A ferromagnet with one antiferromagnetic bond on a graph of seven sites and eleven bonds

For spins ½, Dᵢⱼ = 1/4 − Sᵢ·Sⱼ projects a pair on its singlet. Up to which K is the polarized state, of energy 0, a ground state?
  (a) H = D₁₂ + D₁₃ + D₂₃ + D₂₄ + D₂₅ + D₃₅ + D₃₆ + D₄₅ + D₄₇ + D₅₇ − K·D₅₆
  (b) H = D₁₂ + 2D₁₃ + D₂₄ + 2D₂₅ + D₃₅ + D₃₆ + D₄₅ + D₄₇ + D₅₆ + D₅₇ − K·D₂₃
  (c) H = D₁₂ + D₁₃ + D₂₃ + D₂₄ + D₂₅ + D₃₅ + 2D₃₆ + D₄₅ + 2D₅₆ + 2D₅₇ − K·D₄₇
  (d) H = D₁₂ + D₁₃ + D₂₃ + D₂₅ + D₃₅ + D₃₆ + D₄₅ + D₄₇ + D₅₆ + D₅₇ − K·D₂₄

Bounds are rounded outwards (lower ones down, upper ones up).

(a) By the octopus inequality of Caputo, Liggett and Richthammer, a star of positive couplings obeys Σᵢ JᵢDₖᵢ ≥ Σ JᵢJⱼDᵢⱼ/ΣJ, summed over the pairs of its ends, just as a star of conductances equals a mesh. Remove sites 1, 7, 4, 2 and 3 in turn:
  D₁₂ + D₁₃ ≥ (1/2)D₂₃, making (3/2)D₂₃
  D₄₇ + D₅₇ ≥ (1/2)D₄₅, making (3/2)D₄₅
  D₂₄ + (3/2)D₄₅ ≥ (3/5)D₂₅, making (8/5)D₂₅
  (3/2)D₂₃ + (8/5)D₂₅ ≥ (24/31)D₃₅, making (55/31)D₃₅
  (55/31)D₃₅ + D₃₆ ≥ (55/86)D₅₆
So H ≥ (55/86 − K)D₅₆, whatever the number of flipped spins.

One flipped spin with amplitudes cᵢ has 2⟨ψ|Dᵢⱼ|ψ⟩ = (cᵢ − cⱼ)². Take the network's voltages, in reverse order: c₅ = 86, c₆ = 0,
  c₃ = (55c₅ + 31c₆)/86 = 55
  c₂ = (15c₃ + 16c₅)/31 = 71
  c₄ = (2c₂ + 3c₅)/5 = 80
  c₇ = (c₄ + c₅)/2 = 83
  c₁ = (c₂ + c₃)/2 = 63
Then 2⟨ψ|H|ψ⟩ = 8² + 8² + 16² + 9² + 15² + 31² + 55² + 6² + 3² + 3² − 86²K = 4730 − 7396K. The threshold is exactly K = 55/86 ≈ 0.6395.

Subtracting the mean of c leaves this unchanged, and makes the squared norm 32720 − 438²/7 = 37196/7. At K = 1, then, the ground-state energy is at least 55/86 − 1 = −31/86 ≥ −0.3605 and at most (4730 − 7396)/(2·(37196/7)) ≤ −0.2508. Numerically (uncertified) it is −0.265.

(b) Remove sites 1, 6, 7, 4 and 5 in turn:
  D₁₂ + 2D₁₃ ≥ (2/3)D₂₃
  D₃₆ + D₅₆ ≥ (1/2)D₃₅, making (3/2)D₃₅
  D₄₇ + D₅₇ ≥ (1/2)D₄₅, making (3/2)D₄₅
  D₂₄ + (3/2)D₄₅ ≥ (3/5)D₂₅, making (13/5)D₂₅
  (13/5)D₂₅ + (3/2)D₃₅ ≥ (39/41)D₂₃, making (199/123)D₂₃
So H ≥ (199/123 − K)D₂₃.

The voltages are c₂ = 123, c₃ = 0,
  c₅ = (26c₂ + 15c₃)/41 = 78
  c₄ = (2c₂ + 3c₅)/5 = 96
  c₇ = (c₄ + c₅)/2 = 87
  c₆ = (c₃ + c₅)/2 = 39
  c₁ = (c₂ + 2c₃)/3 = 41
Then 2⟨ψ|H|ψ⟩ = 82² + 2·41² + 27² + 2·45² + 78² + 39² + 18² + 9² + 39² + 9² − 123²K = 24477 − 15129K. The threshold is exactly K = 199/123 ≈ 1.6179.

The squared norm becomes 41200 − 464²/7 = 73104/7. At K = 2, then, the ground-state energy is at least 199/123 − 2 = −47/123 ≥ −0.3822 and at most (24477 − 30258)/(2·(73104/7)) ≤ −0.2767. Numerically it is −0.298.

(c) Remove sites 1, 6, 3, 2 and 5 in turn:
  D₁₂ + D₁₃ ≥ (1/2)D₂₃, making (3/2)D₂₃
  2D₃₆ + 2D₅₆ ≥ D₃₅, making 2D₃₅
  (3/2)D₂₃ + 2D₃₅ ≥ (6/7)D₂₅, making (13/7)D₂₅
  D₂₄ + (13/7)D₂₅ ≥ (13/20)D₄₅, making (33/20)D₄₅
  (33/20)D₄₅ + 2D₅₇ ≥ (66/73)D₄₇
So H ≥ (66/73 − K)D₄₇.

The voltages are c₄ = 73, c₇ = 0,
  c₅ = (33c₄ + 40c₇)/73 = 33
  c₂ = (7c₄ + 13c₅)/20 = 47
  c₃ = (3c₂ + 4c₅)/7 = 39
  c₆ = (c₃ + c₅)/2 = 36
  c₁ = (c₂ + c₃)/2 = 43
Then 2⟨ψ|H|ψ⟩ = 4² + 4² + 8² + 26² + 14² + 6² + 2·3² + 40² + 2·3² + 2·33² − 73²K = 4818 − 5329K. The threshold is exactly K = 66/73 ≈ 0.9041.

The squared norm becomes 13293 − 271²/7 = 19610/7. At K = 1, then, the ground-state energy is at least 66/73 − 1 = −7/73 ≥ −0.0959 and at most (4818 − 5329)/(2·(19610/7)) ≤ −0.0912. Numerically it is −0.0915.

(d) Remove sites 1, 6, 3, 7 and 5 in turn:
  D₁₂ + D₁₃ ≥ (1/2)D₂₃, making (3/2)D₂₃
  D₃₆ + D₅₆ ≥ (1/2)D₃₅, making (3/2)D₃₅
  (3/2)D₂₃ + (3/2)D₃₅ ≥ (3/4)D₂₅, making (7/4)D₂₅
  D₄₇ + D₅₇ ≥ (1/2)D₄₅, making (3/2)D₄₅
  (7/4)D₂₅ + (3/2)D₄₅ ≥ (21/26)D₂₄
So H ≥ (21/26 − K)D₂₄.

The voltages are c₂ = 26, c₄ = 0,
  c₅ = (7c₂ + 6c₄)/13 = 14
  c₇ = (c₄ + c₅)/2 = 7
  c₃ = (c₂ + c₅)/2 = 20
  c₆ = (c₃ + c₅)/2 = 17
  c₁ = (c₂ + c₃)/2 = 23
Then 2⟨ψ|H|ψ⟩ = 3² + 3² + 6² + 12² + 6² + 3² + 14² + 7² + 3² + 7² − 26²K = 546 − 676K. The threshold is exactly K = 21/26 ≈ 0.8077.

The squared norm becomes 2139 − 107²/7 = 3524/7. At K = 1, then, the ground-state energy is at least 21/26 − 1 = −5/26 ≥ −0.1924 and at most (546 − 676)/(2·(3524/7)) = −455/3524 ≤ −0.1291. Numerically it is −0.135.